Four estimates tested against bounds for the quantum dimer model on a graph of eight sites and 14 bonds

The bonds ⟨ij⟩ are 1–2, 1–3, 1–4, 2–5, 2–6, 3–5, 3–7, 4–6, 4–7, 4–8, 5–8, 6–7, 6–8, 7–8. The states are the coverings of all sites by disjoint bonds. Each way of re-pairing two dimers has amplitude −t, and adds v to the energy of the covering that allows it. On which side of the lowest eigenvalue E₀ do the usual estimates from three moments of a state φ fall?
  (a) t = 1; v = −2; φ is built from a configuration of lowest energy
  (b) t = 1; v = −1; φ is built from a configuration of lowest energy
  (c) t = 1; v = 2; φ is built from a configuration of lowest energy

Bounds are rounded outwards (lower ones down, upper ones up), while estimates and Ritz values are rounded to the nearest. Percentages come from the rounded numbers as printed.

(a) No off-diagonal element is positive, so by Perron–Frobenius some ground state is nonnegative and has every symmetry. Up to the site permutations (1 2 5 3)(4 6 8 7) and (1 5)(4 8), the amplitudes (with their weights) are ψ₁ on [1–2 3–5 4–6 7–8] (2), ψ₂ on [1–2 3–5 4–7 6–8] (2), ψ₃ on [1–2 3–5 4–8 6–7] (2), ψ₄ on [1–2 3–7 4–6 5–8] (4), ψ₅ on [1–4 2–6 3–7 5–8] (1). The weight w counts the configurations that share an amplitude. H is symmetric for the squared norm Σ wψ², and ⟨H⟩ = Σ wψ(Hψ)/Σ wψ². On the amplitudes, H acts as
  (Hψ)₁ = −10ψ₁ − 2ψ₂ − ψ₃ − 2ψ₄
  (Hψ)₂ = −2ψ₁ − 6ψ₂ − ψ₃
  (Hψ)₃ = −ψ₁ − ψ₂ − 7ψ₃
  (Hψ)₄ = −ψ₁ − 4ψ₄ − ψ₅
  (Hψ)₅ = −4ψ₄ − 8ψ₅

φ = (1, 0, 0, 0, 0) has Hφ = (−10, −2, −1, −1, 0) and H²φ = (107, 33, 19, 14, 4). Its means of H, H² and H³ are −20/2, 214/2, −2366/2, so its energy is η = −10, with variance σ² = 7 and third central moment κ = 27. In the span of φ and Hφ, the Ritz values are η + y ± √(y² + σ²) with y = κ/(2σ²), here −113/14 ± √(729/196 + 7) ≈ −11.345, −4.797, and φ's squared overlap with the lower state is p = [1 + y/√(y² + σ²)]/2 ≈ 0.795.

For any positive ψ, the lowest level is a weighted average of the entry-by-entry ratios Hψ/ψ, as the overlap of ψ with that nonnegative ground state shows. So the least ratio is a lower bound (Barta), while ⟨H⟩ is an upper bound. ψ = (38, 16, 12, 6, 7) gives Hψ = (−436, −184, −138, −69, −80), with ratios of about −11.47, −11.5, −11.5, −11.5, −11.43. The least gives E₀ ≥ −23/2 = −11.5, and ⟨H⟩ = (−33136 − 5888 − 3312 − 1656 − 560)/(2888 + 512 + 288 + 144 + 49) ≤ −11.4795.

Hence −11.5 ≤ E₀ ≤ −11.4795, a gap of 1.4% of the trial energy's depth below the best unsymmetrized configuration (at −10). Numerically (uncertified) E₀ ≈ −11.47955, so the lower bound has over 99% of the slack.

Set against that enclosure, the estimates from φ (with the Ritz values and p unrounded) are
  Weinstein, η − σ: −12.646, below E₀
  Temple, η − σ²/(β − η) with the upper Ritz value for β: −11.345, above E₀
  Davidson, which multiplies the lower Ritz value's gain on η by 2 − p: −11.622, below E₀
  connected moments, η − σ⁴/κ: −11.815, below E₀
Temple's formula has returned the lower Ritz value, an upper bound: it needs a β that is at most the second level.

(b) Now
  (Hψ)₁ = −5ψ₁ − 2ψ₂ − ψ₃ − 2ψ₄
  (Hψ)₂ = −2ψ₁ − 3ψ₂ − ψ₃
  (Hψ)₃ = −ψ₁ − ψ₂ − 4ψ₃
  (Hψ)₄ = −ψ₁ − 2ψ₄ − ψ₅
  (Hψ)₅ = −4ψ₄ − 4ψ₅

φ = (1, 0, 0, 0, 0) has Hφ = (−5, −2, −1, −1, 0) and H²φ = (32, 17, 11, 7, 4). Its means of H, H² and H³ are −10/2, 64/2, −438/2, so η = −5, with σ² = 7 and κ = 11. The Ritz values are −59/14 ± √(121/196 + 7) ≈ −6.974, −1.454, and p ≈ 0.642.

ψ = (42, 25, 21, 11, 14) gives Hψ = (−303, −180, −151, −78, −100), with ratios of about −7.21, −7.2, −7.19, −7.09, −7.14. The least gives E₀ ≥ −101/14 ≥ −7.2143, and ⟨H⟩ = (−25452 − 9000 − 6342 − 3432 − 1400)/(3528 + 1250 + 882 + 484 + 196) ≤ −7.1965.

Hence −7.2143 ≤ E₀ ≤ −7.1965, a gap of 0.81% of the trial energy's depth below the best unsymmetrized configuration (at −5). Numerically E₀ ≈ −7.1969, so the lower bound has 98% of the slack.

Set against that enclosure, the estimates from φ (with the Ritz values and p unrounded) are
  Weinstein: −7.646, below E₀
  Temple: −6.974, above E₀
  Davidson: −7.680, below E₀
  connected moments: −9.455, below E₀

(c) Now
  (Hψ)₁ = 10ψ₁ − 2ψ₂ − ψ₃ − 2ψ₄
  (Hψ)₂ = −2ψ₁ + 6ψ₂ − ψ₃
  (Hψ)₃ = −ψ₁ − ψ₂ + 5ψ₃
  (Hψ)₄ = −ψ₁ + 4ψ₄ − ψ₅
  (Hψ)₅ = −4ψ₄ + 8ψ₅

φ = (0, 0, 0, 1, 0) has Hφ = (−2, 0, 0, 4, −4) and H²φ = (−28, 4, 2, 22, −48). Its means of H, H² and H³ are 16/4, 88/4, 656/4, so η = 4, with σ² = 6 and κ = 28. The Ritz values are 19/3 ± √(49/9 + 6) ≈ 2.950, 9.716, and p ≈ 0.845.

ψ = (25, 23, 22, 56, 43) gives Hψ = (70, 66, 62, 156, 120), with ratios of about 2.8, 2.87, 2.82, 2.79, 2.79. The least gives E₀ ≥ 39/14 ≥ 2.7857, and ⟨H⟩ = (3500 + 3036 + 2728 + 34944 + 5160)/(1250 + 1058 + 968 + 12544 + 1849) ≤ 2.7941.

Hence 2.7857 ≤ E₀ ≤ 2.7941, a gap of 0.70% of the trial energy's depth below the best unsymmetrized configuration (at 4). Numerically E₀ ≈ 2.79375, so the lower bound has 96% of the slack.

Set against that enclosure, the estimates from φ (with the Ritz values and p unrounded) are
  Weinstein: 1.551, below E₀
  Temple: 2.950, above E₀
  Davidson: 2.788, undecided
  connected moments: 2.714, below E₀